Weighted clusters for the spin-1/2 Heisenberg model on a bond-depleted triangular lattice, J = (1, 1)

Spins 1/2 sit on an infinite triangular lattice with 1/4 of its bonds removed. Its 2D cell has four sites (A, B1 to B3), and B1(0,−1) is B1 shifted by (0,−1) cells. Each cell's nine bonds form two symmetry classes:
class 1, J₁ = 1: B1–B2, B1–B3, B2–B3 (making triangles)
class 2, J₂ = 1: A–B1, A–B1(0,−1), A–B2, A–B2(−1,0), A–B3(−1,0), A–B3(0,−1) (making a connected net)
H = Σ J Sᵢ·Sⱼ counts each bond once, with ħ = 1. Bound the ground-state energy per site, e.

Bounds are rounded outwards (lower ones down, upper ones up), and a tiny safety margin can shift even round values. Gaps and percentages come from the printed numbers.

Let c₁, c₂ be the means of ⟨S·S⟩ over each class. Then e = 0.75 c₁ + 1.5 c₂. Adding angular momenta shows c₁ + 2c₂ ≥ −3/4 on a triangle (A, B1, B2). Multiplying by 0.75 gives e ≥ −0.5625.

Any state bounds e from above. These repeat a unit along the given cell vectors, perhaps with commuting or disjoint gates on top, so that interval arithmetic can evaluate them on the infinite lattice.
optimized unit | repeated by | e ≤
twelve unentangled spins | (1,1) (1,−2) | −0.2812
twelve spins with 27 commuting gates exp(−iθSᶻSᶻ), one a bond, in local axes | (1,1) (1,−2) | −0.4054
one 12-site cluster | (1,1) (1,−2) | −0.4622
one 12-site cluster joined by three 4-site gates | (1,1) (1,−2) | −0.4641

For Anderson's cluster bound, spread one cell's total couplings, 3 for c₁ and 6 for c₂, over the matching terms in a cluster, to make an operator W. Averaged over its symmetry copies, ⟨W⟩ = 4e in the ground state, so e ≥ λ/4 for its lowest eigenvalue λ. The weights can be tuned, and other terms added with weights that cancel over equivalent places, since neither changes that average. These are six of 48 clusters tried with tuned weights, each the best trade-off of bound and simplicity in its size range, except V, picked as a weaker contrast:
I, B1 with two of its four neighbours and one further site: B1, B2, B3, A(1,0)
II, a triangle with five of its seven neighbours: A, B1, B2, B3, B3(−1,0), B3(0,−1), B1(0,−1), B2(−1,0)
III, A with its six neighbours and three further sites: A, B1, B2, B1(0,−1), B2(−1,0), B3(−1,0), B3(0,−1), B3, B1(−1,0), B2(0,−1)
IV, a triangle with five of its seven neighbours and four further sites: A, B1, B2, B3, B3(−1,0), B3(0,−1), B1(0,−1), B2(−1,0), B1(−1,0), B2(0,−1), A(−1,0), A(0,−1)
V, A with its six neighbours and six further sites: A, B1, B2, B1(0,−1), B2(−1,0), B3(−1,0), B3(0,−1), A(1,0), A(−1,0), A(0,1), A(0,−1), A(1,−1), A(−1,1)
VI, A with its six neighbours and seven further sites: A, B1, B2, B3(−1,0), B2(−1,0), B1(0,−1), B3(0,−1), B1(−1,0), B3, B2(0,−1), A(−1,0), A(1,0), A(−1,1), A(0,1)

The table has certified lower bounds on e, with the number of free weights in brackets. The gap is from a row's best bound to the best trial state's energy, relative to that energy's magnitude, 0.4641.
cluster | sites | bonds by class | equal weights | tuned weights | added pair terms | added four-site terms | gap | seconds
I | 4 | 3+2 | −0.9376 | −0.5626 (1) | none free | none free | 21% | <0.1
II | 8 | 5+6 | −0.5876 | −0.4963 (4) | −0.4948 (8) | −0.4939 (43) | 6.4% | 0.2
III | 10 | 9+6 | −0.6465 | −0.4929 (1) | none free | none free | 6.2% | 0.1
IV | 12 | 9+10 | −0.6593 | −0.4927 (8) | −0.4926 (21) | not run | 6.1% | 0.5
V | 13 | 3+12 | −0.7807 | −0.5626 (1) | −0.5626 (3) | −0.5626 (9) | 21% | 0.8
VI | 14 | 9+14 | −0.5629 | −0.4921 (10) | −0.4913 (32) | not run | 5.9% | 4
On VI, tuned weights close 72% of the gap from −0.5629 and added pair terms 0.81%. The 12 sites of IV beat the 13 of V by 0.07.

Number the sites of III from 1 to 10. Each row's terms share its weight evenly.
for | terms | equal weight | mean in a ground state of that W | tuned weight
c₁ | 2–3, 4–7, 5–6 | 1 | 0.250 | 1.886
c₁ | 2–8, 3–8, 4–10, 5–9, 6–9, 7–10 | 2 | −0.461 | 1.114
c₂ | 1–2, 1–3, 1–4, 1–5, 1–6, 1–7 | 6 | −0.319 | 6
Equal weights let c₁ be −0.461 on 2–8 but 0.250 on the equivalent 2–3. Tuning gives these two terms the weights 0.19 and 0.63, and both means become −0.239 in a mixture of the tuned W's lowest states. For total Sᶻ = 0, 1, 2, 3, 4, W's lowest levels are −1.9715, −1.9715, −1.7861, −1.5479, −1.2643, and no other sector goes below the least of them. With these rounded weights, interval Cholesky factorization proves W ≥ −1.9716, so e ≥ −0.4929.

The best lower bound is the table's entry for VI with added pair terms, whose certificate isn't printed. So −0.4913 ≤ e ≤ −0.4641, which is 0.1829 to 0.2101 below the unentangled state's −0.2812. Diagonalizing 20 sites with periods (2,−3) (1,1) gives an uncertified −0.4774.
uncertified mean | optimum of cluster VI | best trial state | difference × coefficient in e
c₁ | −0.2419 | −0.2460 | −0.0031
c₂ | −0.2065 | −0.1865 | 0.0300
The last column adds up to 0.0269, which differs from cluster VI's gap of 0.0272 owing to rounding.

Retuning cluster IV, without added terms, at other values of J₂ gives these bounds, beside its uncertified means:
J₂ | e ≥ | c₁ | c₂
0.25 | −0.2618 | −0.25 | −0.20
0.5 | −0.3377 | −0.25 | −0.20
0.75 | −0.4148 | −0.24 | −0.21
1.25 | −0.5714 | −0.23 | −0.21
1.5 | −0.6510 | −0.23 | −0.21
2 | −0.8126 | −0.13 | −0.24
Used as a trial state at another J₂, the original ground state has energy e + (1.5 c₂)(J₂ − 1), which can't be below that row's bound. Since e ≤ −0.4641, J₂ = 2 gives c₂ ≥ (−0.8126 + 0.4641)/1.5 ≥ −0.233 and J₂ = 0.25 gives c₂ ≤ (−0.2618 + 0.4641)/(−1.125) ≤ −0.179.